Hydrogen in a hard sphere with an electric field

In atomic units and without spin, H = ½p² − 1/r + 3z in the continuum ball r < 2, with ψ = 0 at its wall. Enclose E, the lowest level with L_z = 2. Levels are counted within that sector.

Bounds are rounded outwards (lower ones and floors down, upper ones up). Gaps come from the printed numbers.

Split off U = 3z, which is at least −6 in the ball. The rest separates, and local energies bound its first levels:
level | orbital | at least | with U = −6
1 | 3d | 3.327 | −2.673
2 | 4f | 5.342 | −0.658
3 | 5g | 7.646 | 1.646
4 | 4d | 9.314 | 3.314
5 | 6h | 10.245 | 4.245
6 | 5f | 12.631 | 6.631

Try f = r²(2 − r)Y(2, 2), where Y(ℓ, m) are normalized spherical harmonics with Condon–Shortley signs.
  zY(2, 2) = r[(√7/7)Y(3, 2)], and ⟨r⟩ = 7/5.
With ⟨½p²⟩ = 9/2 and ⟨1/r⟩ = 3/4, E ≤ 4.5 − 0.75 ≤ 3.750, and the variance is 11.21. Temple's bound E ≥ ⟨H⟩ − variance/(ρ − ⟨H⟩) needs a floor ρ under level 2 but above ⟨H⟩, and −0.658 is too low.

To raise it, replace U by sU − 6(1 − s), so that every level rises with s. A floor ρ for one level then stays valid at larger s. There, each negative root of (H − ρ)v = μ(H − ρ)²v in a basis gives a floor ρ + 1/μ for one of the levels below (Lehmann). With 105 polynomials, and each s chosen beforehand from their Ritz values:
s | floor used | new floors, from level 1 | seconds, given the matrices
0.35 | 6.631 for level 6 | −0.704, 1.391, 3.726, 5.362, 6.338 | 0.005
0.5 | 6.338 for level 5 | 0.064, 2.236, 4.603, 6.208 | 0.004
0.75 | 6.208 for level 4 | 1.255, 3.598, 6.043 | 0.004
1 | 6.043 for level 3 | 2.351, 4.897 | 0.004
With ρ = 4.897 as the floor for level 2, the single function f gives E ≥ 3.7500 − 11.21/1.147 ≥ −6.1. Three orthogonal functions, each normalized, do better:
function | row of H | row of H² | coefficient
r²(2 − r)Y(2, 2) | 3.750, 1.809, 1.618 | 25.27, 51.21, 17.24 | 30
r²(2 − r)(r − 7/5)Y(2, 2) | 1.809, 11.131, 0.586 | 51.21, 232.98, 17.68 | −7
r³(2 − r)Y(3, 2) | 1.618, 0.586, 6.188 | 17.24, 17.68, 69.29 | −2
That mixture has ⟨H⟩ ≈ 3007.639/953 ≈ 3.156, ⟨H²⟩ ≈ 11354.22/953 ≈ 11.91 and variance 1.95, so 2.0 ≤ E ≤ 3.2.

Lehmann's lower bound is Temple's for the best mixture. Here it and Ritz's upper bound use polynomials in r, x, y and z that vanish at the wall, and Δ ≈ 2.55 is the distance to level 2.
degree | functions | Lehmann from 4.897 | Ritz | gap/Δ | seconds, given the matrices
3 | 1 | −6.1 | 3.8 | 3.9 | 0.003
4 | 3 | 2.04 | 2.72 | 0.27 | 0.003
5 | 6 | 2.323 | 2.419 | 0.038 | 0.003
6 | 10 | 2.346 | 2.360 | 0.0055 | 0.003
7 | 15 | 2.3510 | 2.3522 | 4.7e-4 | 0.003
9 | 28 | 2.351511 | 2.351527 | 6.3e-6 | 0.004
11 | 45 | 2.351525250 | 2.351525336 | 3.4e-8 | 0.005
The first floor, −0.658, is below E itself.

The best function has ⟨z⟩ ≈ −0.594 (f has 0), and its largest weights are 0.66567 on Y(2, 2), 0.28820 on Y(3, 2), 0.04288 on Y(4, 2), 0.00312 on Y(5, 2) and 1.3e-4 on Y(6, 2) (uncertified).

Scaling the applied field:
factor | steps in s | level 2's floor before | after | lower | upper
0.1 | 1 | 4.742 | 5.338 | 3.31666 | 3.31667
0.3 | 1 | 3.542 | 5.304 | 3.23092 | 3.23093
0.7 | 3 | 1.142 | 5.130 | 2.82543 | 2.82544
1 | 4 | −0.658 | 4.897 | 2.35152 | 2.35153
1.3 | 6 | −2.458 | 4.575 | 1.76480 | 1.76481